The first gap of a non-separable three-dimensional optical lattice, without searching the zone

An atom in the infinite continuum has H = −(∂x² + ∂y² + ∂z²) + V, of period 2π in each coordinate, with

V = −1.5 C₁ − 1.5 C₂ − C₃ + 0.2 C₄ + 0.5 C₅ + 0.1 C₆
C₁ = cos x
C₂ = cos y
C₃ = cos z
C₄ = cos y cos z
C₅ = cos x cos y cos 2z
C₆ = cos 2y cos 2z

All quantities are dimensionless, and Eₙ(k) is the nth Bloch level. Bound Δ = min E₂(k) − max E₁(k).

Bounds are rounded outwards (lower ones down, upper ones up). Percentages and bounds on Δ come from the printed numbers.

First compare with separable potentials. For factors in [−1, 1], a product falls short of 1 by at most the sum of their shortfalls, and is at most the mean of their squares. Both bounds are exact at the origin:

−1 + cos y + cos z ≤ C₄ ≤ 1/2 + (1/4) cos 2y + (1/4) cos 2z
−2 + cos x + cos y + cos 2z ≤ C₅ ≤ 1/2 + (1/6) cos 2x + (1/6) cos 2y + (1/6) cos 4z
−1 + cos 2y + cos 2z ≤ C₆ ≤ 1/2 + (1/4) cos 4y + (1/4) cos 4z
V ≥ V₋ = −1.3 − cos x − 0.8 cos y + 0.1 cos 2y − 0.8 cos z + 0.6 cos 2z
V ≤ V₊ = 0.4 − 1.5 cos x + (1/12) cos 2x − 1.5 cos y + (2/15) cos 2y + 0.025 cos 4y − cos z + 0.05 cos 2z + (13/120) cos 4z

Their bands are sums of one-dimensional bands, whose edges are periodic or antiperiodic levels. Leaving out the constants:

axis | V₋: band 1 starts above | V₋: band 2 starts above | V₊: band 1 ends below
x | −0.379 | 0.594 | −0.674
y | −0.249 | 0.531 | −0.662
z | −0.230 | 0.382 | −0.338

So E₁ ≤ 0.4 − 0.674 − 0.662 − 0.338 = −1.274 and, exciting along z, E₂ ≥ −1.3 − 0.379 − 0.249 + 0.382 = −1.546. These bounds overlap, so they don't decide whether there is a gap.

Next put walls at x, y, z = ±π. Every Bloch state is allowed by free (Neumann) walls, and every state within hard (Dirichlet) walls obeys any Bloch condition. So at all k, E₂ is at least the second free level N₂, and E₁ at most the first hard level D₁. The box's states separate by parity. Term by term V ≥ −(1.5×1 + 1.5×1 + 1×1 + 0.2×1 + 0.5×1 + 0.1×1) = −4.8, and subdividing the cell proves V ≥ v = −3.74.

The factor cosⁿ(x/2) vanishes on the walls, and has ⟨−∂x²⟩ = n²/(8n − 4) and ⟨cos hx⟩ = n!²/[(n − h)!(n + h)!]. The product with n = 3, 2 and 2 has kinetic energy 9/20 + 1/3 + 1/3, and ⟨C₁⟩ = 3/4, ⟨C₂⟩ = 2/3, ⟨C₃⟩ = 2/3, ⟨C₄⟩ = 4/9, ⟨C₅⟩ = 1/12 and ⟨C₆⟩ = 1/36. So D₁ ≤ −1.541.

N₂ is the least of the second all-even free level and the other parities' lowest ones.

In large bases of sines and cosines, Ritz's method and a Schur complement, with V ≥ −3.74 on the omitted functions, give:

walls | first function | its energy | lowest level | second level
free | 1 | 0 | [−1.690, −1.689] | [−0.121, −0.120]
free | sin(z/2) | 0.75 | [−0.92440, −0.92439] | –
free | sin(y/2) | 1 | [−0.473, −0.472] | –
free | sin(x/2) | 1 | [−0.377, −0.376] | –
free | sin(y/2) sin(z/2) | 1.8 | [0.517, 0.518] | –
free | sin(x/2) sin(z/2) | 1.75 | [0.475, 0.476] | –
free | sin(x/2) sin(y/2) | 2 | [0.872, 0.873] | –
free | sin(x/2) sin(y/2) sin(z/2) | 2.8 | [1.858, 1.859] | –
hard | cos(x/2) cos(y/2) cos(z/2) | −1.2 | [−1.61155, −1.61154] | –

So N₂ ≥ −0.92440, from the sin(z/2) level, D₁ ≤ −1.61154, and Δ ≥ 0.68714. Conversely, E₂ ≤ −0.92439 at k = (0, 0, 1/2) and E₁ ≥ −1.61155 at (1/2, 1/2, 1/2), so Δ ≤ 0.68716. Reflected in the walls, a box's states are Bloch states, and here the walls lose nothing within the precision. Smaller bases, with at least one function for each level, fall short of that upper bound on Δ as follows.

kinetic energy up to | free functions | N₂ ≥ | D₁ ≤ | Δ ≥ | relative shortfall | time
1 | 11 | −3.14 | −1.19 | −1.95 | 384% | 77 ms
2.5 | 35 | −1.54 | −1.19 | −0.35 | 151% | 0.2 s
5 | 78 | −0.997 | −1.599 | 0.602 | 12% | 88 ms
10 | 184 | −0.9251 | −1.6104 | 0.6853 | 0.27% | 75 ms
20 | 471 | −0.92441 | −1.61153 | 0.68712 | 0.0058% | 86 ms

Moving one pair of walls to 0 and 2π gives N₂ ≥ −1.677 and D₁ ≤ −0.319 for x; N₂ ≥ −1.674 and D₁ ≤ −0.43 for y; N₂ ≥ −1.643 and D₁ ≤ −0.904 for z. Each of these fails to separate the bands.